How many bosons? The ground state of the Bose–Hubbard model on the complete graph of five sites

The bonds ⟨ij⟩ are 1–2, 1–3, 1–4, 1–5, 2–3, 2–4, 2–5, 3–4, 3–5, 4–5. Any number N of bosons have H = −Σ t(bᵢ†bⱼ + bⱼ†bᵢ) + Σ U nᵢ(nᵢ − 1)/2 − μN. Enclose the lowest eigenvalue E₀ for
  (a) t = 2; U = 12; μ = −6
  (b) t = 1; U = 12; μ = 0

Bounds are rounded outwards (lower ones down, upper ones up). Percentages come from the rounded numbers as printed.

(a) For positive ψ and no positive off-diagonal element, the least ratio Hψ/ψ is a lower bound (Barta). For one boson, the hopping maps (1, 1, 1, 1, 1) to (−8, −8, −8, −8, −8), so it gives each boson at least −8. The energy is thus at least −2N plus 12 times the number of pairs that share a site when the bosons are spread evenly. For N = 0, 1, 2, … that is 0, −2, −4, −6, −8, −10, 0, 10, 20, and this convex bound rises from there. Within each sector below, H is written without −μN, and E(N) is its lowest level.

Take N = 5. Use the symmetric wavefunction ψ of the N positions, labelled by the sites' occupations. A hop from a site with n bosons then carries a factor n. No off-diagonal element is positive, so by Perron–Frobenius some ground state is nonnegative and has every symmetry. Up to the site permutations (1 2 3 4 5) and (1 2), the amplitudes (with their weights) are ψ₁ on 50000 (5), ψ₂ on 41000 (100), ψ₃ on 32000 (200), ψ₄ on 31100 (600), ψ₅ on 22100 (900), ψ₆ on 21110 (1200), ψ₇ on 11111 (120). The weight w counts the configurations that share an amplitude, times N!/Π nᵢ!. H is symmetric for the squared norm Σ wψ², and ⟨H⟩ = Σ wψ(Hψ)/Σ wψ². On the amplitudes, H acts as
  (Hψ)₁ = 120ψ₁ − 40ψ₂
  (Hψ)₂ = −2ψ₁ + 66ψ₂ − 8ψ₃ − 24ψ₄
  (Hψ)₃ = −4ψ₂ + 42ψ₃ − 12ψ₄ − 18ψ₅
  (Hψ)₄ = −4ψ₂ − 4ψ₃ + 28ψ₄ − 12ψ₅ − 12ψ₆
  (Hψ)₅ = −4ψ₃ − 8ψ₄ + 12ψ₅ − 16ψ₆
  (Hψ)₆ = −6ψ₄ − 12ψ₅ − 6ψ₆ − 4ψ₇
  (Hψ)₇ = −40ψ₆
ψ = (1, 3, 6, 9, 13, 22, 39) gives Hψ = (0, −68, −102, −204, −292, −498, −880), with ratios of about 0, −22.67, −17, −22.67, −22.46, −22.64, −22.56. The least gives E(5) ≥ −68/3 ≥ −22.6667, and ⟨H⟩ = (−20400 − 122400 − 1101600 − 3416400 − 13147200 − 4118400)/(5 + 900 + 7200 + 48600 + 152100 + 580800 + 182520) ≤ −22.5551. With μ that is [7.3333, 7.4449].

Take N = 4. The amplitudes (with their weights) are ψ₁ on 40000 (5), ψ₂ on 31000 (80), ψ₃ on 22000 (60), ψ₄ on 21100 (360), ψ₅ on 11110 (120). Now
  (Hψ)₁ = 72ψ₁ − 32ψ₂
  (Hψ)₂ = −2ψ₁ + 30ψ₂ − 6ψ₃ − 18ψ₄
  (Hψ)₃ = −8ψ₂ + 24ψ₃ − 24ψ₄
  (Hψ)₄ = −4ψ₂ − 4ψ₃ − 4ψ₄ − 8ψ₅
  (Hψ)₅ = −24ψ₄ − 8ψ₅
ψ = (3, 6, 9, 14, 24) gives Hψ = (24, −132, −168, −308, −528), with ratios of about 8, −22, −18.67, −22, −22. The least gives E(4) ≥ −22, and ⟨H⟩ = (360 − 63360 − 90720 − 1552320 − 1520640)/(45 + 2880 + 4860 + 70560 + 69120) ≤ −21.8809. With μ that is [2, 2.1191].

Take N = 3. The amplitudes (with their weights) are ψ₁ on 30000 (5), ψ₂ on 21000 (60), ψ₃ on 11100 (60). Now
  (Hψ)₁ = 36ψ₁ − 24ψ₂
  (Hψ)₂ = −2ψ₁ + 2ψ₂ − 12ψ₃
  (Hψ)₃ = −12ψ₂ − 12ψ₃
ψ = (7, 16, 27) gives Hψ = (−132, −306, −516), with ratios of about −18.86, −19.125, −19.11. The least gives E(3) ≥ −153/8 = −19.125, and ⟨H⟩ = (−4620 − 293760 − 835920)/(245 + 15360 + 43740) ≤ −19.1136. With μ that is [−1.125, −1.1136].

Take N = 2. The amplitudes (with their weights) are ψ₁ on 20000 (5), ψ₂ on 11000 (20). Now
  (Hψ)₁ = 12ψ₁ − 16ψ₂
  (Hψ)₂ = −4ψ₁ − 12ψ₂
ψ = (20, 33) gives Hψ = (−288, −476), with ratios of about −14.4, −14.42. The least gives E(2) ≥ −476/33 ≥ −14.4243, and ⟨H⟩ = (−28800 − 314160)/(2000 + 21780) ≤ −14.4222. With μ that is [−2.4243, −2.4222].

Every untreated N is above −2.4222 by the first list. Comparing the intervals, the ground state has N = 2.

Hence −2.4243 ≤ E₀ ≤ −2.4222, a gap of 0.087% of the trial energy's depth below the vacuum (at 0). Numerically (uncertified) E₀ ≈ −2.42221, so the lower bound has over 99% of the slack.

(b) For one boson, the hopping maps (1, 1, 1, 1, 1) to (−4, −4, −4, −4, −4), so it gives each boson at least −4. The energy is thus at least −4N plus 12 times the number of pairs that share a site when the bosons are spread evenly. For N = 0, 1, 2, … that is 0, −4, −8, −12, −16, −20, −12, −4, 4, and this convex bound rises from there.

Take N = 5. Up to the site permutations (1 2 3 4 5) and (1 2), the amplitudes (with their weights) are ψ₁ on 50000 (5), ψ₂ on 41000 (100), ψ₃ on 32000 (200), ψ₄ on 31100 (600), ψ₅ on 22100 (900), ψ₆ on 21110 (1200), ψ₇ on 11111 (120). Now
  (Hψ)₁ = 120ψ₁ − 20ψ₂
  (Hψ)₂ = −ψ₁ + 69ψ₂ − 4ψ₃ − 12ψ₄
  (Hψ)₃ = −2ψ₂ + 45ψ₃ − 6ψ₄ − 9ψ₅
  (Hψ)₄ = −2ψ₂ − 2ψ₃ + 32ψ₄ − 6ψ₅ − 6ψ₆
  (Hψ)₅ = −2ψ₃ − 4ψ₄ + 18ψ₅ − 8ψ₆
  (Hψ)₆ = −3ψ₄ − 6ψ₅ + 3ψ₆ − 2ψ₇
  (Hψ)₇ = −20ψ₆
ψ = (1, 1, 2, 3, 5, 12, 37) gives Hψ = (100, 24, 25, −12, −22, −77, −240), with ratios of about 100, 24, 12.5, −4, −4.4, −6.42, −6.49. The least gives E(5) ≥ −240/37 ≥ −6.4865, and ⟨H⟩ = (500 + 2400 + 10000 − 21600 − 99000 − 1108800 − 1065600)/(5 + 100 + 800 + 5400 + 22500 + 172800 + 164280) ≤ −6.2372. With μ that is [−6.4865, −6.2372].

Take N = 4. The amplitudes (with their weights) are ψ₁ on 40000 (5), ψ₂ on 31000 (80), ψ₃ on 22000 (60), ψ₄ on 21100 (360), ψ₅ on 11110 (120). Now
  (Hψ)₁ = 72ψ₁ − 16ψ₂
  (Hψ)₂ = −ψ₁ + 33ψ₂ − 3ψ₃ − 9ψ₄
  (Hψ)₃ = −4ψ₂ + 24ψ₃ − 12ψ₄
  (Hψ)₄ = −2ψ₂ − 2ψ₃ + 4ψ₄ − 4ψ₅
  (Hψ)₅ = −12ψ₄ − 4ψ₅
ψ = (1, 3, 5, 12, 33) gives Hψ = (24, −25, −36, −100, −276), with ratios of about 24, −8.33, −7.2, −8.33, −8.36. The least gives E(4) ≥ −92/11 ≥ −8.3637, and ⟨H⟩ = (120 − 6000 − 10800 − 432000 − 1092960)/(5 + 720 + 1500 + 51840 + 130680) ≤ −8.3446. With μ that is [−8.3637, −8.3446].

Take N = 3. The amplitudes (with their weights) are ψ₁ on 30000 (5), ψ₂ on 21000 (60), ψ₃ on 11100 (60). Now
  (Hψ)₁ = 36ψ₁ − 12ψ₂
  (Hψ)₂ = −ψ₁ + 7ψ₂ − 6ψ₃
  (Hψ)₃ = −6ψ₂ − 6ψ₃
ψ = (2, 6, 15) gives Hψ = (0, −50, −126), with ratios of about 0, −8.33, −8.4. The least gives E(3) ≥ −42/5 = −8.4, and ⟨H⟩ = (−18000 − 113400)/(20 + 2160 + 13500) = −3285/392 ≤ −8.3801. With μ that is [−8.4, −8.3801].

Take N = 6. The amplitudes (with their weights) are ψ₁ on 60000 (5), ψ₂ on 51000 (120), ψ₃ on 42000 (300), ψ₄ on 41100 (900), ψ₅ on 33000 (200), ψ₆ on 32100 (3600), ψ₇ on 31110 (2400), ψ₈ on 22200 (900), ψ₉ on 22110 (5400), ψ₁₀ on 21111 (1800). Now
  (Hψ)₁ = 180ψ₁ − 24ψ₂
  (Hψ)₂ = −ψ₁ + 117ψ₂ − 5ψ₃ − 15ψ₄
  (Hψ)₃ = −2ψ₂ + 84ψ₃ − 6ψ₄ − 4ψ₅ − 12ψ₆
  (Hψ)₄ = −2ψ₂ − 2ψ₃ + 68ψ₄ − 8ψ₆ − 8ψ₇
  (Hψ)₅ = −6ψ₃ + 72ψ₅ − 18ψ₆
  (Hψ)₆ = −ψ₃ − 2ψ₄ − ψ₅ + 41ψ₆ − 4ψ₇ − 3ψ₈ − 6ψ₉
  (Hψ)₇ = −3ψ₄ − 6ψ₆ + 33ψ₇ − 9ψ₉ − 3ψ₁₀
  (Hψ)₈ = −12ψ₆ + 36ψ₈ − 12ψ₉
  (Hψ)₉ = −4ψ₆ − 4ψ₇ − 2ψ₈ + 14ψ₉ − 4ψ₁₀
  (Hψ)₁₀ = −4ψ₇ − 12ψ₉ + 4ψ₁₀
ψ = (1, 1, 1, 2, 1, 3, 7, 5, 12, 33) gives Hψ = (156, 81, 30, 52, 12, 2, 0, 0, −14, −40), with ratios of about 156, 81, 30, 26, 12, 0.67, 0, 0, −1.17, −1.21. The least gives E(6) ≥ −40/33 ≥ −1.2122, and ⟨H⟩ = (780 + 9720 + 9000 + 93600 + 2400 + 21600 − 907200 − 2376000)/(5 + 120 + 300 + 3600 + 200 + 32400 + 117600 + 22500 + 777600 + 1960200) ≤ −1.0794. With μ that is [−1.2122, −1.0794].

Every untreated N is above −8.3801 by the first list. Comparing the intervals, the ground state has N = 3.

Hence −8.4 ≤ E₀ ≤ −8.3801, a gap of 0.24% of the trial energy's depth below the vacuum (at 0). Numerically E₀ ≈ −8.3822, so the lower bound has 89% of the slack.